Quantum Max Cut on a graph with 12 vertices and 20 edges, with weights

On 12 qubits, hᵢⱼ = (1 − SWAPᵢⱼ)/2 projects on a singlet. Bound the top eigenvalue λ of Σ w hᵢⱼ over the 20 edges:
w = 2 on 2–3, 2–7, 3–9, 7–11, 9–11
w = 1 on 1–2, 1–5, 2–8, 3–4, 3–8, 4–5, 5–6, 5–10, 5–12, 6–7, 7–8, 8–9, 8–11, 9–10, 11–12

Bounds are rounded outwards (lower ones down, upper ones up). Percentages come from the printed bounds, and the share of λ that the matching achieves is rounded down.

Any state's score bounds λ from below. A maximum cut, {1,3,4,6,8,10,11,12} | {2,5,7,9}, misses 2–7, 3–4, 3–8, 8–11, 11–12, and scores 19/2 as a product state. Singlets on the matching 1–2, 3–9, 5–12, 7–11 leave 1/4 on the other edges, and score 6 + 19/4 = 10.75.

From above, a star of d edges has Σh ≤ (d+1)/2, so the positive parts of 2⟨h⟩ − 1 form a fractional matching. Its dual, yᵢ + yⱼ ≥ w with y = 1 on {2,3,5,7,9,11} (0 elsewhere), gives λ ≤ (25 + 6)/2 = 15.5.

Squares of Hermitian operators are nonnegative, and expand by h² = h and {hᵢⱼ, hᵢₖ} = (hᵢⱼ + hᵢₖ − hⱼₖ)/2. Images are under the 10 symmetries generated by (3 7)(4 6)(9 11)(10 12) and (1 4)(2 3)(6 10)(7 9).
  (7 − 3(h₁,₂ + h₂,₃ + h₂,₇) − 2h₂,₈)² = 49 − 21(h₁,₂ + h₂,₃ + h₂,₇) − 15h₂,₈ − 4.5(h₁,₃ + h₁,₇ + h₃,₇) − 3(h₁,₈ + h₃,₈ + h₇,₈), weight 1, 5 images
  (3 − (h₁,₅ + h₄,₅ + h₅,₆ + h₅,₁₀ + h₅,₁₂))² = 9 − 3(h₁,₅ + h₄,₅ + h₅,₆ + h₅,₁₀ + h₅,₁₂) − 0.5(h₁,₄ + h₁,₆ + h₁,₁₀ + h₁,₁₂ + h₄,₆ + h₄,₁₀ + h₄,₁₂ + h₆,₁₀ + h₆,₁₂ + h₁₀,₁₂), weight 7
The weighted sum is ≥ 0, with constant 5×49 + 7×9 = 308. Dropping non-edges, each coefficient of −h should reach 21w:
  1–2, 3–4, 6–7, 9–10, 11–12: 21
  1–5, 4–5, 5–6, 5–10, 5–12: 7×3 = 21
  2–3, 2–7, 3–9, 7–11, 9–11: 2×21 = 42
  2–8, 3–8, 7–8, 8–9, 8–11: 15 + 2×3 = 21
So λ ≤ 308/21 < 14.6667.

Diagonalization certifies 12.9365 ≤ λ ≤ 12.9366. Measured from the lower end, the stars are 20% off and these squares 13%. At level k of a hierarchy, a semidefinite program finds the best sum of squares of degree-k polynomials in Paulis or swaps:
  Pauli level 1 (12 moments): λ ≤ 18.3443, 42% off
  swap level 1 (183 moments): λ ≤ 13.6887, 5.8% off
  Pauli level 2 (183 moments, 0.1 s): λ ≤ 13.3760, 3.4% off
  swap level 1 plus products of two edges (806 moments, 1 s): λ ≤ 13.0576, 0.94% off

Uncertified ⟨h⟩ at swap level 1 (in brackets, one of several top eigenstates, symmetrized), for one edge of each symmetry class: 0.61 (0.60) on 1–2, 0.57 (0.50) on 1–5, 0.60 (0.56) on 2–3, 0.36 (0.36) on 2–8.

Total spin 6 scores 0. For each lower total spin S, the top eigenvalue, and its bound from swap level 1 with ⟨hS²⟩ = S(S+1)⟨h⟩ imposed:
  S = 5, irrep [11,1], dimension 12 − 1 = 11: x/2 ≈ 4.686, where x⁴ − 18x³ + 102x² − 214x + 149 = 0; bound 4.766
  S = 4, irrep [10,2], dimension 66 − 12 = 54: 8.406; bound 8.681
  S = 3, irrep [9,3], dimension 220 − 66 = 154: 11.391; bound 11.668
  S = 2, irrep [8,4], dimension 495 − 220 = 275: 12.853; bound 13.397
  S = 1, irrep [7,5], dimension 792 − 495 = 297: 12.937; bound 13.570
  S = 0, irrep [6,6], dimension 924 − 792 = 132: 12.734; bound 13.210
Only S = 0, 1 and 2 have bounds reaching λ.

By the printed squares alone, the matching achieves 10.75/14.6667 ≥ 73.2% of λ.